Effective mass along ∇z from the ground state's density, in an orthorhombic lattice with space group Pccm

In the infinite continuum, H = −∇² + (∇²√ρ)/√ρ has ground state √ρ, where

ρ = 1 + 0.2 C₁ − 0.2 C₂ − 0.8 C₃
C₁ = cos x
C₂ = cos y
C₃ = sin x sin y cos z

The coordinates are the phases of the reciprocal basis vectors, in which ∇² = ∂x² + 1.5∂y² + 0.5∂z². For small k along ∇z the lowest band is φ|k|². Bound φ = m/m*, which is also a mean-field condensate's superfluid fraction at this density.

Bounds are rounded outwards (lower ones down, upper ones up). Percentages come from the printed numbers.

For periodic u, the state √ρ exp(iκ(z + u)) has energy κ²J, where J = ⟨ρ|∇(z + u)|²⟩ is a mean over the cell. The best u is exact to order κ², so φ = min J/0.5. Subdividing the cell proves 0.14 ≤ ρ ≤ 1.86, so φ ≥ 0.14. By Cauchy–Schwarz, any conserved current also gives a lower bound. A uniform one gives φ ≥ 1/⟨1/ρ⟩ ≥ 0.84, and straight streamlines (Leggett) the mean of each line's harmonic mean, φ ≥ 0.90. At fixed z, ρ averages to 1, so no u(z) improves on φ ≤ 1.

Any u has a residual r = ∇·ρ∇(z + u), and correcting it would lower J by exactly ⟨r (−∇·ρ∇)⁻¹ r⟩. Replacing ρ there by its extremes puts the minimum between J − R/0.14 and J − R/1.86, where R = ⟨r (−∇²)⁻¹ r⟩. These seven waves are needed, with −∇²f = tf:

wave | t | mean square
f₁ = sin x sin y sin z | 3 | 1/8
f₂ = sin 2z | 2 | 1/2
f₃ = sin 2x sin y sin z | 6 | 1/8
f₄ = cos 2x sin 2z | 6 | 1/4
f₅ = sin x sin 2y sin z | 7.5 | 1/8
f₆ = cos 2y sin 2z | 8 | 1/4
f₇ = cos 2x cos 2y sin 2z | 12 | 1/8

∇z·∇C₁ = 0, ∇z·∇C₂ = 0 and ∇z·∇C₃ = −0.5 f₁. So u = 0 has r = 0.4 f₁ and R = 0.4²×(1/8)/3 ≈ 0.006667, giving 0.904 ≤ φ ≤ 0.993. Next vary u in f₁.

−∇·(C₁∇f₁) = 2 f₃
−∇·(C₂∇f₁) = (9/4) f₅
−∇·(C₃∇f₁) = (1/8) f₂ − (3/8) f₄ − (1/2) f₆ + (3/4) f₇

With coefficient c₁, J = 0.5 − 0.1 c₁ + 0.375 c₁². Near its minimum, u = 0.13 f₁ has J ≈ 0.49334 and
r = 0.01 f₁ + 0.013 f₂ − 0.052 f₃ − 0.039 f₄ + 0.0585 f₅ − 0.052 f₆ + 0.078 f₇.
Then R ≈ 0.000371 (its largest parts being 23% from f₆, 17% from f₇ and 17% from f₄), so 0.9813 ≤ φ ≤ 0.9863. The best u has the symmetry of ∇z·∇ρ, and all such waves up to a cutoff give:

symmetrized waves in u | J/0.5 ≤ | φ ≥ | φ ≤ | width/(1 − φ) | time
3 with t ≤ 3 | 0.9866 | 0.9816 | 0.9863 | 33% | 0.7 ms
7 with t ≤ 6 | 0.9864 | 0.9829 | 0.9861 | 22% | 9 ms
16 with t ≤ 10 | 0.9860 | 0.9846 | 0.9859 | 9.1% | 0.9 ms
36 with t ≤ 17 | 0.98576 | 0.98556 | 0.98574 | 1.3% | 1 ms
80 with t ≤ 27.5 | 0.985721 | 0.985688 | 0.985719 | 0.22% | 10 ms
179 with t ≤ 46.5 | 0.9857143 | 0.9857110 | 0.9857140 | 0.021% | 11 ms
396 with t ≤ 78 | 0.98571353 | 0.98571328 | 0.98571351 | 0.0016% | 15 ms

So 1.01449355 ≤ m*/m ≤ 1.01449379. Second order in ρ − 1 gives 1 − 0.006667/0.5, which is provably too high, by about 6.7% of 1 − φ. Along ∇x, φ lies in [0.9493, 0.9494], so that direction is heavier. Along ∇y, φ lies in [0.9339, 0.9340], so that direction is heavier.

Changing the modulation gives:

ρ | second order | certified φ
1 + 0.1 C₁ − 0.1 C₂ − 0.4 C₃ | 0.9967 | [0.9966, 0.9967]
1 − 0.2 C₂ − 0.8 C₃ | 0.9867 | [0.9858, 0.9859]
1 + 0.2 C₁ − 0.8 C₃ | 0.9867 | [0.9858, 0.9859]
1 + 0.2 C₁ − 0.2 C₂ | 1 | 1